Order of two Bloch levels at M in a hexagonal lattice with space group P6₃/mmc

A particle in the infinite continuum has H = −∇² + V, with

V = 0.5 C₁ − 0.5 C₂
C₁ = cos x + cos y + cos(x − y)
C₂ = [sin x − sin y − sin(x − y)] sin z

The coordinates are the phases bᵢ·r of the cell's reciprocal basis, so ∇² = ∂x² + ∂x∂y + ∂y² + 1.5∂z², with energies in units of ħ²b₁²/2m. Reciprocal vectors G = (h, j, l) have integer entries, and |G|² = h² + hj + j² + 1.5l².

At Bloch vector k = (1/2, 0, 0), sector A is even under (x, y, z) → (−x, −x + y, z + π), (x, y, −z + π) and (x, x − y, −z + π). Sector B is even under (x, y, −z + π), and odd under (−x, −x + y, z + π) and (−x, −y, −z). Bound their lowest levels, E_A and E_B, and Δ = E_B − E_A.

Bounds are rounded outwards (lower ones down, upper ones up). Percentages, and bounds on Δ for this V, come from the printed numbers.

Term by term V ≥ −(0.5×3 + 0.5×3) = −3, and subdividing the cell proves V ≥ v = −2.05.

Sector A has symmetrized waves of kinetic energy 0.25, 0.75, 1.75, …, of which nine are needed.

function | kinetic energy t | mean square
f₁ = cos(x/2) | 0.25 | 1/2
f₂ = cos(x/2 − y) | 0.75 | 1/2
f₃ = cos(3x/2 − y) + cos(x/2 + y) | 1.75 | 1
f₄ = sin(x/2) sin z | 1.75 | 1/4
f₅ = cos(3x/2) | 2.25 | 1/2
f₆ = sin(3x/2 − y) sin z + sin(x/2 + y) sin z | 3.25 | 1/2
f₇ = cos(3x/2 − 2y) + cos(x/2 − 2y) | 3.25 | 1
f₈ = sin(3x/2) sin z | 3.75 | 1/4
f₉ = sin(3x/2 − 2y) sin z − sin(x/2 − 2y) sin z | 4.75 | 1/2

C₁f₁ = (1/2) f₁ + f₂ + (1/2) f₃ + (1/2) f₅
C₂f₁ = (1/2) f₄ − (1/2) f₆ + (1/2) f₈
Vf₁ = 0.25 f₁ + 0.5 f₂ + 0.25 f₃ − 0.25 f₄ + 0.25 f₅ + 0.25 f₆ − 0.25 f₈
C₁f₂ = f₁ + (1/2) f₃ + (1/2) f₇
C₂f₂ = −f₄ + (1/2) f₆ − (1/2) f₉
Vf₂ = 0.5 f₁ + 0.25 f₃ + 0.5 f₄ − 0.25 f₆ + 0.25 f₇ + 0.25 f₉

So f₁ has energy θ = 0.25 + 0.25 = 0.5, and squared couplings (after normalization) w₂ = 0.5² = 0.25, w₃ = 0.25²×2 = 0.125, w₄ = 0.25²/2 = 0.03125, w₅ = 0.25² = 0.0625, w₆ = 0.25² = 0.0625 and w₈ = 0.25²/2 = 0.03125. Orthogonal to f₁ and f₂, H ≥ t + v ≥ 1.75 − 2.05 = −0.3. So E = −0.57 is a lower bound if the Schur complement of H − E on f₁ and f₂ is nonnegative. Each other function lowers that by at most the product of its couplings over t + v − E, which leaves 1/2 × [[a, b], [b, c]], with
a = 1.07 − 0.15625/0.27 − 0.0625/0.77 − 0.0625/1.77 − 0.03125/2.27 ≥ 0.361
c = 1.32 − 0.25/0.27 − 0.1875/1.77 − 0.0625/3.27 ≥ 0.269
|b| = |0.5 − 0.0625/0.27 + 0.0625/1.77| ≤ 0.304
As a > 0 and ac ≥ b², E_A ≥ −0.57. From above, f₁ + u f₂ has energy (0.5 + u + 0.75 u²)/(1 + u²), and u = −0.78 gives E_A ≤ 0.11.

Sector B starts at t = 0.25, 1.75, 1.75, …, of which 13 are needed.

function | t | mean square
g₁ = sin(x/2) | 0.25 | 1/2
g₂ = sin(3x/2 − y) + sin(x/2 + y) | 1.75 | 1
g₃ = cos(x/2) sin z | 1.75 | 1/4
g₄ = sin(3x/2) | 2.25 | 1/2
g₅ = cos(x/2 − y) sin z | 2.25 | 1/4
g₆ = cos(3x/2 − y) sin z + cos(x/2 + y) sin z | 3.25 | 1/2
g₇ = sin(3x/2 − 2y) − sin(x/2 − 2y) | 3.25 | 1
g₈ = cos(3x/2) sin z | 3.75 | 1/4
g₉ = sin(5x/2 − y) + sin(3x/2 + y) | 4.75 | 1
g₁₀ = cos(3x/2 − 2y) sin z + cos(x/2 − 2y) sin z | 4.75 | 1/2
g₁₁ = sin(5x/2 − 2y) + sin(x/2 + 2y) | 5.25 | 1
g₁₂ = cos(5x/2 − y) sin z + cos(3x/2 + y) sin z | 6.25 | 1/2
g₁₃ = cos(5x/2 − 2y) sin z + cos(x/2 + 2y) sin z | 6.75 | 1/2

C₁g₁ = −(1/2) g₁ + (1/2) g₂ + (1/2) g₄
C₂g₁ = (1/2) g₃ − g₅ + (1/2) g₆ − (1/2) g₈
Vg₁ = −0.25 g₁ + 0.25 g₂ − 0.25 g₃ + 0.25 g₄ + 0.5 g₅ − 0.25 g₆ + 0.25 g₈
C₁g₂ = g₁ + g₄ + (1/2) g₇ + (1/2) g₉ + (1/2) g₁₁
C₂g₂ = −g₃ + g₅ + g₈ − (1/2) g₁₀ − (1/2) g₁₂ + (1/2) g₁₃
Vg₂ = 0.5 g₁ + 0.5 g₃ + 0.5 g₄ − 0.5 g₅ + 0.25 g₇ − 0.5 g₈ + 0.25 g₉ + 0.25 g₁₀ + 0.25 g₁₁ + 0.25 g₁₂ − 0.25 g₁₃

Here θ = 0.25 − 0.25 = 0, and w₂ = 0.25²×2 = 0.125, w₃ = 0.25²/2 = 0.03125, w₄ = 0.25² = 0.0625, w₅ = 0.5²/2 = 0.125, w₆ = 0.25² = 0.0625 and w₈ = 0.25²/2 = 0.03125. Keeping g₁ and g₂, with E = −0.573 below 1.75 − 2.05:
a = 0.573 − 0.03125/0.273 − 0.1875/0.773 − 0.0625/1.773 − 0.03125/2.273 ≥ 0.1669
c = 4.646 − 0.125/0.273 − 0.375/0.773 − 0.125/1.773 − 0.125/2.273 − 0.1875/3.273 − 0.125/3.773 − 0.0625/4.773 − 0.0625/5.273 ≥ 3.4621
|b| = |0.5 + 0.0625/0.273 + 0.0625/2.273| ≤ 0.7565
As a > 0 and ac ≥ b², E_B ≥ −0.573. From above, g₁ + u g₂ has energy (u + 3.5 u²)/(1 + 2 u²), and u = −0.14 gives E_B ≤ −0.068.

So far −0.683 ≤ Δ ≤ 0.502, which leaves the order open. Now let P project on a sector's n functions of least kinetic energy, listed above or not. Ritz's upper bound ignores the rest. Schur's lower bound keeps the couplings to them, but lowers V to −2.05 among them. Aronszajn's lowers W = V + 2.05 ≥ 0 to WP(PWP)⁻¹PW, and also bounds the second level, which Temple's inequality needs.

sector | n | Ritz (upper) | Schur | Aronszajn | Temple | (upper − best lower)/splitting | time
A | 1 | 0.50 | −1.45 | −1.33 | no bound | 1309% | 5 ms
A | 4 | 0.03 | −0.29 | −0.23 | −1.25 | 186% | 5 ms
A | 10 | −0.0950 | −0.1025 | −0.1018 | −0.1377 | 4.9% | 5 ms
A | 24 | −0.10037 | −0.10059 | −0.10058 | −0.10284 | 0.15% | 6 ms
A | 57 | −0.10055316 | −0.10055343 | −0.10055343 | −0.10055931 | 0.00019% | 12 ms
B | 1 | 0.00 | −0.68 | −0.58 | no bound | 415% | 5 ms
B | 3 | −0.09 | −0.51 | −0.42 | −1.48 | 236% | 5 ms
B | 7 | −0.212 | −0.264 | −0.258 | −0.295 | 33% | 5 ms
B | 18 | −0.23984 | −0.24043 | −0.24041 | −0.24297 | 0.41% | 5 ms
B | 42 | −0.2403244 | −0.2403274 | −0.2403273 | −0.2403544 | 0.0021% | 8 ms

Hence −0.13977414 ≤ Δ ≤ −0.13977097, and B is lower. Among all the levels at this k (uncertified), E_A is band 2 and E_B is band 1.

First-order perturbation theory gives Δ = −0.5. Second order gives 0.5 − 0.25/0.5 − 0.15625/1.5 − 0.0625/2 − 0.0625/3 − 0.03125/3.5 ≈ −0.1652 for A, which is provably too low, by about 46% of |Δ|. For B it gives 0 − 0.15625/1.5 − 0.1875/2 − 0.0625/3 − 0.03125/3.5 ≈ −0.2277, which is provably too high, by about 9.0% of |Δ|.

By Hellmann–Feynman, ⟨C⟩ is a level's slope in that term's amplitude. The means in the converged states are uncertified, and the last column is proved.

term | mean in f₁ | in state A | in g₁ | in state B | Δ without the term
C₁ | 1/2 | −0.88 | −1/2 | −0.86 | [−0.0542, −0.0541]
C₂ | 0 | 0.70 | 0 | 0.61 | [−0.161, −0.160]